The lowest [3,1]Pᵉ level of four electrons on a many-valley donor of charge 9, from its neighbours in Z

In an isotropic effective-mass model, four electrons with spin and valley labels are bound to a fixed charge Z = 9. In the continuum and in effective hartree, H = Σᵢ(pᵢ²/2 − 9/rᵢ) + Σᵢ<ⱼ 1/rᵢⱼ. The sector [3,1]Pᵉ has an orbital function of Young symmetry [3,1] (three electrons can share an orbital, but not four), L = 1 and even parity, with multiplets at E₁ ≤ E₂ ≤ …. Separate calculations give lower bounds on E₁ for two other values of the attracting charge Z, and for each a trial state with kinetic energy at most T, ⟨Σ1/rᵢ⟩ at least A and repulsion at most B:
Z | E₁ ≥ | T | A | B
6 | −35.7928 | 35.7908 | 13.2090 | 7.6727
10 | −108.6226 | 108.6208 | 23.2066 | 14.8250
What do these prove about E₁ at Z = 9, with no new integrals?

Bounds are rounded outwards (lower ones down, upper ones up), with square roots rounded up and E₁/Z² down. Gaps come from the printed bounds.

E₁ is a minimum over states, so each row gives an upper bound T − 9A + B. Shrinking all lengths by s makes that s²T − s(9A − B), whose least value is −(9A − B)²/(4T).
From Z = 6: 9A − B = 111.2083, so E₁ ≤ −75.4175 as it stands, and E₁ ≤ −86.3859 at s ≈ 1.5536.
From Z = 10: 9A − B = 194.0344, so E₁ ≤ −85.4136 as it stands, and E₁ ≤ −86.6531 at s ≈ 0.8932.

Without repulsion the sector begins with 1s²2p² at −101.25, so E₁ ≥ −(5/4)Z² ≥ −101.25. Gaps below are measured from −86.6531, relative to the 14.5969 between these two.

1. In lengths 1/Z, H/Z² has a unit attracting charge and a positive repulsion of strength 1/Z. So E₁/Z² can only rise as Z falls, and E₁ ≥ (9/10)² × (−108.6226) ≥ −87.9844, a gap of 9.1%.
2. A minimum of linear functions of Z is concave, and lies above its chords. As 9 = (1/4)·6 + (3/4)·10, E₁ ≥ (1/4)(−35.7928) + (3/4)(−108.6226) ≥ −90.4152, a gap of 26%. Even −(5/4)Z² alone would lose (5/4) × 3 × 1 = 3.75 to this chord, against the 3.76 lost here.
3. Likewise E₁/Z² is concave in 1/Z. As 1/9 = (1/6)/6 + (5/6)/10, E₁ ≥ 81[(1/6)(−0.9942445) + (5/6)(−1.0862260)] ≥ −86.7426, a gap of 0.61%.
4. By the dilation above, √(−E₁) is a maximum of the linear functions (ZA − B)/(2√T), so it's convex in Z. Then √(−E₁) ≤ (1/4) × 5.982709 + (3/4) × 10.422217, and E₁ ≥ −86.7197, a gap of 0.46%.
5. Its slope never exceeds the limit √(5/4), so Z = 6 alone gives √(−E₁) ≤ 5.982709 + 3 × 1.118034, and E₁ ≥ −87.1761, a gap of 3.6%.

Thus −86.7197 ≤ E₁ ≤ −86.6531, by step 4. Uncertified, an interpolation of separate variational energies at Z = 4, 6, 10 and 18 gives E₁ ≈ −86.6639, and step 4 with those energies as inputs gives −86.7176. So of the gap of 0.0666, about 0.0108 is in the borrowed trial state, 0.0537 in the chord and 0.0021 in the given lower bounds.